Delsarte–Yudin bounds for 7 particles on a circle with the harmonic contact repulsion max(0, 1 − r/1.1)²

N = 7 classical particles lie on the unit circle in ℝ², and r is the chord between two. The energy E sums max(0, 1 − r/1.1)² over all 21 pairs, and E₀ is its minimum. Particles may coincide.

Bounds, including those on the energy's second difference in N, are rounded outwards (lower ones down, upper ones up) after allowing for numerical error, which can move even a round value. Gaps and the slack on the trial come from the printed bounds.

Write max(0, 1 − r/1.1)² as f(t), with t = x·y = 1 − r²/2. For a pair at the angle θ put P_k(t) = cos kθ. By the addition theorem, each structure factor S_k = 1 + (2/7) Σ_pairs P_k(t) is a sum of squares. For h = Σ c_k P_k,
E = 24.5 c₀ − 3.5 h(1) + Σ_pairs (f − h) + 3.5 Σ_(k≥1) c_k S_k,
so E₀ ≥ 24.5 c₀ − 3.5 h(1) if h ≤ f and c₁, c₂, … ≥ 0. Numerically f = 0.119 + 0.222 P₁ + 0.183 P₂ + 0.133 P₃ + 0.0853 P₄ + 0.0505 P₅ + 0.0306 P₆ + 0.0216 P₇ + 0.0178 P₈ + … No coefficient with 1 ≤ k ≤ 20 is below −10⁻⁵.

Linear programs find h, and interval arithmetic proves h ≤ f. The dual optimum (uncertified) gives a particle w partners at each contact point t, and its first negative S_k shows the least degree worth trying next. Up to degree 2 nothing beats h = 0 noticeably.
degree | t (w) with w ≥ 0.01 | f(t) | lower bound | next S_k ≤ −0.002 (k ≤ 30) | seconds
3 | −0.75 (3.2), 0.5 (2.8) | 0, 0.008 | 0.080 | S₄ = −3.5 | 0.05
4 | −1 (1.3), −0.424 (2.5), 0.59 (2.2) | 0, 0, 0.031 | 0.2461 | S₅ = −2.3 | 0.06
5 | −0.901 (2), −0.223 (2), 0.623 (2) | 0, 0, 0.044 | 0.31200298 | – | 0.04

The best of 300 descents has, numerically, the same distances around every particle. Its pairs lie at t = −0.901 (×7), −0.223 (×7), 0.623 (×7), where f = 0, 0, 0.04457 (at the unrounded t). Its S_k start 0, 0, 0, 0, 0, 0, 7.0, 0. Its verified energy gives 0.31200298 ≤ E₀ ≤ 0.31200299. Relative to the upper bound, the gap is 74% at degree 3, 21% at 4 and under 0.0001% at 5.

A short certificate is exactly
h = 0.082046 + 0.15451 P₁ + 0.1225 P₂ + 0.07835 P₃ + 0.03733 P₄ + 0.01046 P₅,
with h ≤ f proved on 19 subintervals. It has h(1) = 0.485196 against f(1) = 1, so E₀ ≥ 0.3119410. Its slack on the trial is 6.20×10⁻⁵. From unrounded values, the S_k supply under 0.1% of that. The table shares out the rest, assigning the trial's pairs to the nearest local minimum of f − h.
t | P₁, P₂, P₃, P₄, P₅ | f | h | pairs | share of slack
−0.901 | −0.901, 0.624, −0.223, −0.222, 0.623 | 0 | −0.000005 | 7 | 53.3%
−0.223 | −0.223, −0.901, 0.625, 0.622, −0.902 | 0 | −0.000003 | 7 | 36.5%
0.624 | 0.624, −0.221, −0.9, −0.902, −0.226 | 0.044798 | 0.044797 | 7 | 10.2%

The same h gives E₀ ≥ 0.041023N² − 0.242598N for every N.
N | lower | upper
5 | −0.188 | 0.001
6 | 0.0212 | 0.0496
7 | 0.3119410 | 0.31200299
8 | 0.6846 | 0.7404
9 | 1.139 | 1.287
A negative bound says less than E₀ ≥ 0, which holds as f ≥ 0.
With the best bounds for 7, this puts E₀(8) − 2E₀(7) + E₀(6) between 0.081 and 0.166.